BC¹⁰⁺ at a bond length of 2.5, lowest π state: a lower bound from the local energy, built term by term

An electron moves around two fixed nuclei on the z axis: A, of charge 6, at z = −1.25, and B, of charge 5, at z = 1.25. Its distances are a from A and b from B. E is the lowest level with angular momentum 1 about the z axis. In atomic units, without the constant Coulomb energy between A and B,
  H = −∇²/2 + V, with V = −6/a − 5/b.
A large variational calculation gives E ≈ −6.48729 (computed), and the continuum for this symmetry starts at 0. The task is to prove a lower bound without a basis set.

The configurations are |a − b| ≤ 2.5 ≤ a + b. Let c = (a² + b² − 6.25)/(2ab), the cosine of the angle between the directions to A and B. The lowest state is unique and has no nodes beyond those that its symmetry forces, so it is χ times a function of a and b, where χ = x + iy. As ∇²χ = 0, ∇²(χf) = χΔf, where Δf = ∇²f + 2∇χ·∇f/χ. Then
  |∇a|² = 1, |∇b|² = 1, ∇a·∇b = c, Δa = 4/a, Δb = 4/b.

The local energy of φ = χ exp(−S) is
  W = Hφ/φ = V + ΔS/2 − |∇S|²/2.
For any state ψ of this form, integration by parts gives ⟨ψ|H − W|ψ⟩ = ∫|∇ψ − ψ∇φ/φ|²/2 ≥ 0, so E ≥ inf W (Barta's inequality). Here S must be finite inside the region. It may have cusps, but no kink across a surface, which would add a delta function to W. W is concave in the coefficients of S, so optimizing them is a convex problem with one constraint for each configuration, and only a few constraints are active. Adding a multiple of f to S changes W at the rate Δf/2 − ∇S·∇f. It can raise the best bound by at most its coefficient times the sum of these rates, weighted by the active constraints' Lagrange multipliers. Limits are for ε → 0⁺. Where W diverges, the constraint is that its leading coefficient is not negative, and the rates are those of that coefficient. The rates use the printed coefficients. Multipliers and optimized values are only computed. The multipliers add up to 1, apart from those where W diverges, and negligible ones are left out. “Proved” means that W ≥ the bound, with its denominators cleared, was verified rigorously for all configurations by Bernstein subdivision. Proved bounds are rounded down, and the gaps and their percentages come from the bounds and E as printed.

Start with S = αa + βb, for which
  W = 2(α − 3)/a + (2β − 5)/b − α²/2 − β²/2 − αβc.
With β = 2.5 and α = 3, E ≥ −15.2 is proved, which leaves a gap of 8.7 to the computed E.
At the optimum, the active constraints are:
  (1) a = 1, b = 3.5 (on the axis, on the side of A): W = −α²/2 − αβ − β²/2 + 2α + 4β/7 − 52/7, multiplier 1
  (2) a = 2.5 + ε, b = ε (at B): εW → 2β − 5, multiplier 2.5
  (3) a = ε, b = 2.5 + ε (at A): εW → 2α − 6, multiplier 1.8
Constraint (1) lies on a = b − 2.5, where
  W = (2β − 5)/b − (α + β)²/2 + 4(α − 3)/(2b − 5).

Each new term comes from a scan of simple ones, with constants sized from the variational wave function. Every candidate in turn is added, with all the coefficients roughly optimized, and one is picked by how much of the gap it closes, with a penalty for a long Δf. The other candidates shown are sampled afterwards, favouring those that gain, but leaving out any that beat it or nearly tie. Pairs of the candidates shown are tried too, though some may be skipped. A pair is kept only if it looks clearly better than those tried that include the term picked and have no tiny coefficient. The search also tries dropping a term that it added earlier, or changing any constant in it. These tries are reported only when they are adopted.

Round 1. About 35 candidates are tried for a term γf, including these:
  f = ab/(a + b), Δf = −(25ab − 8a⁴ − 8a³b − 8ab³ − 8b⁴)/(2ab(a + b)³).
  f = b²/(10 + b), Δf = 10/(10 + b) − 8b/(10 + b)² + 2b²/(10 + b)³.
  f = ln(10 + (a − b)²), Δf = 8(a − b)/(a(10 + (a − b)²)) − 8(a − b)/(b(10 + (a − b)²)) + 4(1 − c)/(10 + (a − b)²) + 8(a − b)²(c − 1)/(10 + (a − b)²)².
  f = (a − b)⁵, Δf = 20(a − b)⁴/a − 20(a − b)⁴/b + 40(1 − c)(a − b)³.
With all the coefficients optimized again:
  f | rates at (1), (2), (3) | weighted sum | best γ | bound
  ab/(a + b) | −2.4, 2, 2 | 6.2 | 3.5 | −7.3
  b²/(10 + b) | −2.2, 0, 0 | −2.2 | no gain (meaning under about 1% of what is left to gain)
  ln(10 + (a − b)²) | −0.44, −0.62, −0.62 | −3.1 | −3.8 | −6.7
  (a − b)⁵ | 279, −391, 391 | 5.3 | no gain
Keep ln(10 + (a − b)²), so that S = αa + βb + γ ln(10 + (a − b)²).
With γ = −3.8, β = 1.37 and α = 1.87, E ≥ −6.668 is proved, which leaves a gap of 0.18.
At the optimum, the active constraints are:
  (1) a = 0.66, b = 2.53 (on the side of A): multiplier 0.98
  (2) a = 2.85, b = 0.35 (on the axis, on the side of B): multiplier 0.02
Constraint (2) lies on a = 2.5 + b, where
  W = (26β − 8γ − 65)/(13b) − (α + β)²/2 + 4(13α + 4γ − 39)/(13(5 + 2b)).

Round 2. About 30 candidates are tried for a term δf, including these:
  f = ln(5.5 + a − b), Δf = 4/(a(5.5 + a − b)) − 4/(b(5.5 + a − b)) + 2(c − 1)/(5.5 + a − b)².
  f = 1/(a + b), Δf = −4/(a(a + b)²) − 4/(b(a + b)²) + 4(1 + c)/(a + b)³.
  f = b²/(5 + b²), Δf = 10(25 + b²)/(5 + b²)³.
  f = ln(1 + (a − b)²), Δf = 8(a − b)/(a(1 + (a − b)²)) − 8(a − b)/(b(1 + (a − b)²)) + 4(1 − c)/(1 + (a − b)²) + 8(a − b)²(c − 1)/(1 + (a − b)²)².
  f = b/(1 + a), Δf = 4/(b(1 + a)) − 4b/(a(1 + a)²) − 2c/(1 + a)² + 2b/(1 + a)³.
  f = b²/(10 + b).
With all the coefficients optimized again:
  f | rates at (1), (2) | weighted sum | best δ | bound
  ln(5.5 + a − b) | −0.037, −0.63 | −0.049 | −0.55 | −6.654
  1/(a + b) | 0.071, 0.13 | 0.072 | 0.50 | −6.632
  b²/(5 + b²) | −0.056, 0.50 | −0.045 | −0.89 | −6.636
  ln(1 + (a − b)²) | −0.28, −3.5 | −0.34 | −0.26 | −6.611
  b/(1 + a) | 0.42, 0.64 | 0.42 | 0.030 | −6.658
  b²/(10 + b) | 0.036, 0.25 | 0.040 | 0.62 | −6.655
Keep ln(1 + (a − b)²), so that S = αa + βb + γ ln(10 + (a − b)²) + δ ln(1 + (a − b)²).
With δ = −0.26, γ = −3.3, β = 1.38 and α = 1.84, E ≥ −6.614 is proved, which leaves a gap of 0.13.
At the optimum, the active constraints are:
  (1) a = 0.88, b = 2.31 (on the side of A): multiplier 0.792
  (2) a = 0.35, b = 2.85 (on the axis, on the side of A): multiplier 0.2
  (3) a = 2.85, b = 0.35 (on the axis, on the side of B): multiplier 0.008

Round 3. About 30 candidates are tried for a term ηf, including these:
  f = 1/(a + b).
  f = a²/(1 + a²), Δf = 2(5 + a²)/(1 + a²)³.
  f = (a − b)⁵.
  f = b/(3 + a), Δf = 4/(b(3 + a)) − 4b/(a(3 + a)²) − 2c/(3 + a)² + 2b/(3 + a)³.
With all the coefficients optimized again:
  f | rates at (1), (2), (3) | weighted sum | best η | bound
  1/(a + b) | 0.057, 0.12, 0.12 | 0.070 | 0.51 | −6.576
  a²/(1 + a²) | −0.56, 1.8, −0.20 | −0.085 | −0.16 | −6.598
  (a − b)⁵ | −85, 980, −980 | 120 | 0.00026 | −6.584
  b/(3 + a) | 0.29, −1.4, 0.42 | −0.047 | −0.65 | −6.596
Keep 1/(a + b), so that S = αa + βb + γ ln(10 + (a − b)²) + δ ln(1 + (a − b)²) + η/(a + b).
With η = 0.5, δ = −0.26, γ = −3.3, β = 1.436 and α = 1.886, E ≥ −6.579 is proved, which leaves a gap of 0.092.
At the optimum, the active constraints are:
  (1) a = 0.99, b = 2.42 (on the side of A): multiplier 0.69
  (2) a = 0.45, b = 2.95 (on the axis, on the side of A): multiplier 0.2
  (3) a = 0.53, b = 1.97 (between A and B, on the side of A): multiplier 0.11
  (4) a = ε, b = 2.5 + ε (at A): εW → 2α − 8γ/13 − 40δ/29 − 8η/25 − 6, multiplier 0.13
  (5) a = 2.5 + ε, b = ε (at B): εW → 2β − 8γ/13 − 40δ/29 − 8η/25 − 5, multiplier 0.019
Constraint (3) lies on a = 1.25 + 0.5ℓ, b = 1.25 − 0.5ℓ for some ℓ, where
  W = 4δ/(1 + ℓ²) + 16δℓ/((1 + ℓ²)(5 + 2ℓ)) − 16δℓ/((1 + ℓ²)(5 − 2ℓ)) − 8δℓ²/(1 + ℓ²)² + 4γ/(10 + ℓ²) + 16γℓ/((10 + ℓ²)(5 + 2ℓ)) − 16γℓ/((10 + ℓ²)(5 − 2ℓ)) − 8γℓ²/(10 + ℓ²)² + 8(25α − 4η − 75)/(25(5 + 2ℓ)) + 4(50β − 8η − 125)/(25(5 − 2ℓ)) − (α − β + 4δℓ/(1 + ℓ²) + 4γℓ/(10 + ℓ²))²/2.

Round 4. About 25 candidates are tried for a term ζf, including these:
  f = a²/(0.3 + a), Δf = 10/(0.3 + a) − 8a/(0.3 + a)² + 2a²/(0.3 + a)³.
  f = ab/(a + b).
  f = (a − b)⁵.
  f = ln(3.5 + a − b), Δf = 4/(a(3.5 + a − b)) − 4/(b(3.5 + a − b)) + 2(c − 1)/(3.5 + a − b)².
  f = b²/(3 + b), Δf = 10/(3 + b) − 8b/(3 + b)² + 2b²/(3 + b)³.
With all the coefficients optimized again:
  f | rates at (1), (2), (3), (4), (5) | weighted sum | best ζ | bound
  a²/(0.3 + a) | −0.80, 1.2, 1.3, 0, 0 | −0.17 | no gain
  ab/(a + b) | −0.60, 0.71, 0.54, 2, 2 | 0.085 | no gain
  (a − b)⁵ | −72, 740, −170, 390, −390 | 120 | 0.00026 | −6.549
  ln(3.5 + a − b) | −0.69, 3.8, −1.6, 2, −0.33 | 0.36 | 0.10 | −6.546
  b²/(3 + b) | 0.133, −1.86, 2.32, 0, 0 | −0.025 | no gain
Keep ln(3.5 + a − b), so that S = αa + βb + γ ln(10 + (a − b)²) + δ ln(1 + (a − b)²) + η/(a + b) + ζ ln(3.5 + a − b).
With ζ = 0.1, η = 0.5, δ = −0.33, γ = −2.95, β = 1.462 and α = 1.847, E ≥ −6.548 is proved, which leaves a gap of 0.061.

So far, S = 1.847a + 1.462b − 2.95 ln(10 + (a − b)²) − 0.33 ln(1 + (a − b)²) + 0.5/(a + b) + 0.1 ln(3.5 + a − b)
gives E ≥ −6.548. The gap is 0.70% of the first one, and 0.94% of the binding energy. Optimized, all the terms give −6.546, and leaving out one that was added earlier would give:
  without ln(10 + (a − b)²): −6.98
  without ln(1 + (a − b)²): −6.624
  without 1/(a + b): −6.581

The search went further. Those steps are left out, as each gained little or was not proved, but they did lead to a better bound. The best one proved is E ≥ −6.539, which leaves a gap of 0.052, and comes from
  S = 1.757a + 1.549b − 1.92 ln(10 + (a − b)²) − 0.32 ln(1 + (a − b)²) + 0.5/(a + b) + 0.94 ln(3.5 + a − b) − 0.002(a − b)⁵.